Two-sided bounds on the π ionization energies of vinyl acetate

Vinyl acetate, C₄H₆O₂, has the SMILES C=COC(C)=O, whose order numbers its heavy atoms. Its heavy atoms are held planar, with these (x, y, z) in Å and their images under x → −x: C1 (0, 0.03, −2.55), C2 (0, 0.57, −1.34), O3 (0, −0.24, −0.22), C4 (0, 0.36, 1.01), C5 (0, −0.68, 2.10), O6 (0, 1.56, 1.17), H on C1 (0, −1.05, −2.70), H on C1 (0, 0.67, −3.43), H on C5 (0.88, −1.32, 2.01), H on C5 (0, −0.19, 3.07). The other hydrogens lie on the outer bisectors, with C–H = 1.09 Å. π means odd in x. Ĥ is the Coulomb Hamiltonian of 8 π electrons (38 more are frozen) in 7 orbitals: π₁² π₂² π₃² π₄² of Hartree–Fock (RHF) in cc-pVDZ, and the 3 virtual π combinations closest to the STO-3G space. Its rounded integrals define a finite-basis problem, not the continuum one. Energies are in eV, with totals counted from E(RHF) = −304.703 Eh. The Fock levels are π₁ −18.02 (41% on O3), π₂ −15.66 (38% on C5), π₃ −13.55 (58% on O6), π₄ −9.83 (50% on C1), π₅ 6.33 (51% on C4), π₆ 8.29 (43% on C2) and π₇ 17.16 (49% on H). Percentages are uncertified weights of orbitals on atoms (all H together) and, below, of vectors in excitations i → a of the RHF determinant (only the largest are listed).

ψ is the lowest of 490 ¹A′ states (in Cs). Bound the vertical ionization energies I₁ ≤ I₂ ≤ …, counted within each symmetry, to ²A″ states of C₄H₆O₂⁺ in the same orbitals, with trial spaces of up to n + 1 holes and n particles (1h, 2h1p, …) and sharp floors under higher levels. Bounds are rounded outwards. Widths are taken from the printed bounds; other table entries, intermediate steps and diagnostics use unrounded values.

As exceptions, the intervals for I + ε and comparisons between bounds come from the printed numbers. In the tables, the Ritz value θ₁ is an upper bound, and so is rounded up.

A converged Temple bound fixes ψ's energy at −1.5547. Counted from there, Ritz values θ_j are upper bounds on I_j. Let W be the Gram matrix of their residuals, with W₁₁ = σ₁². Let β_m be level m + 1, rounded down after an untimed diagonalization and proved by a Cholesky factorization, so that I_(m+1) ≥ β_m. If θ_m < β_m, the eigenvalues of the m×m matrix θ_j δ_jk − W_jk/√((β_m − θ_j)(β_m − θ_k)) are lower bounds on I₁ to I_m (Lehmann; Temple for m = 1).

²A″ has 784 states, beginning with 91% π₄ hole, 83% π₃ hole, 81% π₂ hole and 54% π₁ hole, and β₁ = 12.74, β₂ = 15.07 and β₃ = 16.63. The bare π₄ hole has θ = 9.826 + 1.555, and 16% of its variance is from 2h1p terms; its largest part is 18% π₃² π₄ → π₅². At 3h2p, θ₁ = 10.024, θ₂ = 12.879, W₁₁ = 2.560, W₂₂ = 5.022 and |W₁₂| = 1.075. Temple gives I₁ ≥ 10.024 − 2.560/(12.74 − 10.024) ≈ 9.08. For m = 2 the diagonal is 10.024 − 2.560/5.046 = 9.52 and 12.879 − 5.022/2.191 = 10.59, and the coupling 1.075/√(5.046×2.191) = 0.323, so I₁ ≥ 9.42 and I₂ ≥ 10.67.
space | size | ms | θ₁ | σ₁ | I₁ ≥ (m = 1) | I₁ ≥ (m = 2) | I₁ ≥ (m = 3) | I₂ without β₁ | I₃ without β₂
1h | 4 | 2 | 11.39 | 5.86 | −13.87 | – | – | ≤ 15.11 | ≤ 17.22
2h1p | 52 | 1 | 11.04 | 5.61 | −7.49 | −11.28 | −595 | [3.26, 13.87] | [5.51, 16.58]
3h2p | 244 | 4 | 10.03 | 1.60 | 9.08 | 9.42 | 9.57 | [11.54, 12.88] | [12.03, 15.21]
4h3p | 540 | 18 | 9.99 | 1.07 | 9.57 | 9.75 | 9.80 | [12.43, 12.78] | [13.65, 15.13]
5h4p | 732 | 48 | 9.9682 | 0.182 | 9.9562 | 9.9617 | 9.9632 | [12.731, 12.751] | [15.036, 15.080]
6h5p | 780 | 56 | 9.9679 | 0.0799 | 9.9655 | 9.9666 | 9.9669 | [12.7475, 12.7495] | [15.0692, 15.0790]
At 6h5p, m = 3 is 2.4 times as tight as Temple.

The best bounds, including those from β, compare with Koopmans' theorem (ε is the Fock level, as rounded) as follows, for the distinct tabulated levels enclosed to within 2 eV:
state | largest part | I | width/I | Koopmans' −ε | I + ε
1 ²A″ | 91% π₄ hole | [9.9669, 9.9679] | 0.010% | 9.83 | [0.1369, 0.1379]
2 ²A″ | 83% π₃ hole | [12.7475, 12.7495] | 0.016% | 13.55 | [−0.8025, −0.8005]
3 ²A″ | 81% π₂ hole | [15.07, 15.0790] | 0.060% | 15.66 | [−0.5900, −0.5810]